The dipole moment μ_z of cyanogen bromide from energy bounds alone

Cyanogen bromide, BrCN, is linear, in the order Br–C–N along z. It has Br–C = 1.79 Å and C–N = 1.16 Å. Ĥ is the Coulomb Hamiltonian of 10 electrons (38 more are frozen) in 8 orbitals: 12σ² 4π⁴ 5π⁴ of Hartree–Fock (RHF) in cc-pVDZ, and the span of their 3 most occupied MP2 natural virtuals. Its rounded integrals define a finite-basis problem, not the continuum one. Energies are in mEh, with totals counted from E(RHF) = −2664.673 Eh. The Fock levels are 12σ −578 (83% on N), 4π −555 (41% on Br), 5π −446 (56% on Br), 6π 302 (50% on C) and 13σ 883. Percentages are uncertified weights of orbitals on atoms and, below, of vectors in excitations i → a of the RHF determinant (only the largest are listed).

ψ is the lowest of 326 ¹A₁ states (in C₂v), and A is the dipole moment μ_z, Σqz over all charges q, about the centre of nuclear charge (in D). Operators are projected on these states. Enclose ⟨A⟩ in ψ from the concavity of the lowest energy of Ĥ + λA, using a sharp floor under the second level and these trial states, found anew at each λ in fixed orbitals: configuration interaction truncated by excitation rank. Bounds are rounded outwards. Widths are taken from the printed bounds; other table entries, intermediate steps and diagnostics use unrounded values.

As exceptions, the worked example's bounds on ⟨A⟩, its δ, each λ* and ratios quoted in the text come from the printed numbers. The Ritz bound U is rounded up, and Temple's L down.

Shell by shell, RHF gives 40.028 (frozen electrons) − 2×10.403 (12σ) − 4×3.268 (4π) − 4×2.341 (5π) ≈ −3.21. A's spectrum lies between A₋ = −53.7 and A₊ = 14.8. With ψ as a trial state, the lowest ¹A₁ level of Ĥ + λ(A + 3.2) obeys E₀(λ) ≤ E₀(0) + λ(⟨A⟩ + 3.2). So ⟨A⟩ is enclosed by a Ritz bound U ≥ E₀(0) and Temple's L = E − σ²/(β − E) ≤ E₀(±λ), where E and σ are a trial state's mean energy and spread. β is the second level (at λ = 0, 72% 5π → 6π) rounded down, and is proved by an untimed Cholesky factorization after lifting the lowest state. λ is in mEh per D.

CISDT (127 functions) has U = −98.3. At λ = 20, L = −118.80 − 118.82²/(241 + 118.80) ≈ −158.1, so ⟨A⟩ ≥ −3.2 + (−158.1 + 98.3)/20 ≈ −6.2. At λ = −50, L = −193.72 − 89.909²/(192 + 193.72) ≈ −214.7, so ⟨A⟩ ≤ −3.2 + (−98.3 + 214.7)/50 ≈ −0.8.
λ | E | σ | β | L | ⟨A⟩
−100 | −426.6 | 103 | −59 | −455.5 | ≤ 0.4
−50 | −193.7 | 89.9 | 192 | −214.7 | ≤ −0.8
−20 | −116.3 | 121 | 284 | −153.1 | ≤ −0.4
−10 | −103.4 | 128 | 300 | −143.7 | ≤ 1.4
0 | −98.3 | 130 | 306 | −140.0 | –
5 | −99.2 | 129 | 303 | −140.6 | ≥ −11.7
10 | −102.7 | 127 | 293 | −143.5 | ≥ −7.8
20 | −118.8 | 119 | 241 | −158.1 | ≥ −6.2
50 | −270.5 | 80.7 | −49 | −300.0 | ≥ −7.3
100 | −949.4 | 191 | −743 | −1125.5 | ≥ −13.5

Summed over excited states, the uncertified curvature −E₀″(0) is χ = 2×4.31²/569 (75% 5π → 6π) + 2×1.84²/699 (68% 4π → 6π) + 2×2.56²/1192 (68% 12σ → 13σ) + … ≈ 0.0889. If the uncertainty δ = U − L(0) = 41.7 and χ stayed constant, ±λ would give a width of 2δ/λ + χλ, which is least, 5.4, at λ* = √(83.4/0.0889) ≈ 31. Of the actual 5.4, rounding aside, about 53% comes from curvature, 39% from the errors of L and the rest from the error of U.

For each trial space, trying round λ in a range set by λ*, the excitation gap and A's spread, and with the width in units of 0.0875, the distance from RHF's −3.2132 to the uncertified true −3.1257:
trial | dimension | ms each | δ | λ* | best λ tried | lower | upper | width
RHF | 1 | <0.1 | 600 | 120 | 20, −50 | −46 | A₊ | 690
CISD | 43 | 0.6 | 43 | 31 | ±20 | −7.5 | 0.7 | 94
CISDT | 127 | 1 | 42 | 31 | 20, −50 | −6.2 | −0.8 | 62
CISDTQ | 249 | 5 | 0.71 | 4.0 | ±5 | −3.51 | −2.74 | 8.8
CISDTQ5 | 308 | 9 | 0.64 | 3.8 | ±5 | −3.49 | −2.78 | 8.1

From CISDT to CISDTQ5, δ shrinks 66-fold and the width 7.6-fold. Every interval contains the RHF value, −3.213, so the direction of the correlation shift is not decided. ⟨A⟩ is negative, as CISDT is the first to prove, so that the N end is the negative one. Of the uncertified shift, 0.087, changes of occupation (chiefly 12σ −0.018, 4π −0.055, 5π −0.061, 6π +0.119 and 13σ +0.014) supply −0.536. The other 0.623 is off-diagonal, A_pq times the density matrix, with its largest term from 4π–5π (4×5.62×0.0283 ≈ 0.64).

Varying Br–C, with new orbitals but λ kept near its best value above, CISDTQ5 gives:
Br–C | RHF value | β − U | δ | λ | lower | upper
1.60 Å | −3.326 | 394 | 0.70 | ±5 | −3.68 | −2.83
1.79 Å | −3.213 | 410 | 0.64 | ±5 | −3.49 | −2.78
2.10 Å | −3.386 | 418 | 0.36 | ±2 | −3.49 | −2.95
2.40 Å | −3.816 | 261 | 0.57 | ±2 | −3.7 | −2.6
2.90 Å | −4.641 | 119 | 6.6 | 5, −10 | −4.4 | −0.6